A lower bound from overlapping impurity models for a 12-site piece of the triangular lattice in the Hubbard model

The sites, with one orbital each, lie on a triangular grid:

   1
 2   3   4
       5   6   7   8
             9  10  11
              12

The 19 nearest-neighbour bonds are 1–2–…–8, 9–10–11, 1–3, 3–5, 4–6, 6–9, 7–9, 7–10, 8–10, 8–11, 9–12 and 10–12. The Hamiltonian is H = −t Σ hᵢⱼ + U Σ nᵢ↑nᵢ↓, where hᵢⱼ = Σσ (c†ᵢσ cⱼσ + h.c.) hops along a bond. Here t = 1 and U = 6, so energies are in units of t.

We bound E₀, the lowest energy of this finite lattice model with 12 electrons, by writing H as small impurity models plus free electrons.

Bounds are rounded outwards (lower ones down, upper ones up). Gaps and their percentages come from the printed numbers.

The one-electron levels are −3.550, −2.763, −1.623, −1, −0.381, 0.660, 1 (twice), 1.201, 1.533, 1.770 and 2.152, so 12 free electrons close a shell below a gap of 0.340. The best determinant found, which breaks spin symmetry with |n↑ − n↓| up to 0.94, gives −4.549 and a Lanczos vector of spin 0 over 853,776 determinants gives E₀ ≤ −5.891. The difference, 1.342, serves as the correlation energy.

Let P be the spin-summed density matrix of free electrons at a temperature τ. For τ = 2, the best of seven tried for single sites, the chemical potential is 0.07 and the occupations, each rounded from its full value, are 1.72, 1.61, 1.40, 1.26, 1.11, 0.85, 0.77 (×2), 0.73, 0.65, 0.60 and 0.52. In P, site i is tied to just one other orbital, its bath fᵢ ∝ Σ Pᵢⱼcⱼ over j ≠ i. Since 6n↑n↓ = 3(n − 1)² + 3(n − 1), we take from H, for each site, the two-orbital piece 3(nᵢ − 1)² − vΣσ(c†ᵢσfᵢσ + h.c.) + a(nᵢ − 1) + b(Σσ f†ᵢσfᵢσ − 1), with fᵢ normalized. What remains has no interaction, and the lowest energies of all the parts add up to a lower bound, although the fᵢ overlap. A piece's lowest energy is taken over all electron numbers. Below, fᵢ is row i of 100P, rounded and without its smallest entries, for the first of the equivalent sites; v, a and b are tuned; and the slack is the piece's mean in the symmetry-averaged trial state less its bound.

sites | fᵢ ∝ | v | a | b | energy ≥ | slack
1, 2 | 24c₂ + 23c₃ | 0.63 | −0.34 | −0.33 | −0.4590 | 0.104
3 | 23c₁ + 23c₂ + 22c₄ + 22c₅ | 0.68 | −0.11 | −0.24 | −0.5254 | 0.206
4, 5 | 23c₅ + 22c₃ + 22c₆ | 0.7 | −0.29 | −0.4 | −0.5523 | 0.119
6 | 22c₄ + 22c₅ + 22c₇ + 22c₉ − 2c₁₀ | 0.67 | −0.25 | −0.38 | −0.5174 | 0.192
7 | 22c₆ + 22c₈ + 21c₉ + 20c₁₀ − 2c₁₂ | 0.77 | −0.46 | −0.46 | −0.6498 | 0.204
8 | 23c₁₁ + 22c₇ + 22c₁₀ − 2c₉ − 2c₁₂ | 0.71 | −0.36 | −0.41 | −0.5672 | 0.155
9 | 22c₆ + 22c₁₂ + 21c₇ + 21c₁₀ − 2c₈ − 2c₁₁ | 0.81 | −0.19 | −0.38 | −0.7094 | 0.226
10 | 22c₈ + 22c₁₁ + 22c₁₂ + 21c₉ + 20c₇ − 2c₆ | 0.84 | 0.08 | −0.22 | −0.7563 | 0.271
11 | 23c₈ + 22c₁₀ − 2c₉ | 0.57 | −0.5 | −0.27 | −0.3857 | 0.126
12 | 22c₉ + 22c₁₀ − 2c₇ − 2c₈ | 0.7 | −0.48 | −0.39 | −0.5522 | 0.133

The 12 pieces add up to at least −6.686. H's one-body matrix less theirs has eigenvalues e = 0.2704, 0.3305, 0.4980, 0.5868, 0.5991, 0.5993, 0.6022, 0.6023, 0.6098, 0.6845, 1.0576 and 1.2996, and the remainder is Σ e(n − 1) over those orbitals. With 12 electrons Σ e(n − 1) is at least −1.972, so E₀ ≥ −1.972 − 6.686 = −8.658. The 12 pieces' slacks add up to 1.959, which is 71% of the 2.767 between this and the upper bound. The pieces take so much hopping that the gap at the Fermi level shrinks from 0.340 to almost nothing in the remainder.

With P unrounded, τ sets how far the baths reach. A piece can also be a bond with its baths (orthogonalized to it and each other), any one-body terms and tuned shares of U. Each bound is found and verified in about 0.3 s for sites and 1.6 s for bonds, and gaps are shares of the correlation energy.

τ | neighbours' share of Σ Pᵢⱼ², i ≠ j | E₀ ≥ from 12 sites | gap | E₀ ≥ from 19 bonds | gap
0.1 | 82% | −10.913 | 374% | −8.003 | 157%
0.2 | 85% | −10.175 | 319% | −7.894 | 149%
0.3 | 87% | −9.765 | 289% | −7.836 | 145%
0.5 | 91% | −9.303 | 254% | −7.687 | 134%
0.7 | 94% | −8.914 | 225% | −7.504 | 120%
1 | 97% | −8.558 | 199% | −7.308 | 106%
2 | 99.7% | −8.472 | 192% | −7.157 | 94%

Without baths, the bounds and gaps are −16.780 (811%) for sites, −14.496 (641%) for bonds, −9.267 (252%) for triples and −7.433 (115%) for connected sets of four. At best, −7.157 ≤ E₀ ≤ −5.891. At other U, the best of those temperatures give:

U | best determinant | E₀ ≤ | τ | E₀ ≥ from sites | gap | τ | E₀ ≥ from bonds | gap
0.5 | −15.7230 | −15.7658 | 0.3 | −15.9514 | 434% | 0.1 | −15.8269 | 143%
1 | −14.145 | −14.319 | 0.5 | −14.806 | 280% | 0.1 | −14.519 | 115%
2 | −11.279 | −11.853 | 1 | −12.931 | 188% | 1 | −12.381 | 92%
4 | −6.620 | −8.179 | 1 | −10.275 | 134% | 1 | −9.261 | 69%
8 | −3.453 | −4.596 | 2 | −7.166 | 225% | 2 | −5.760 | 102%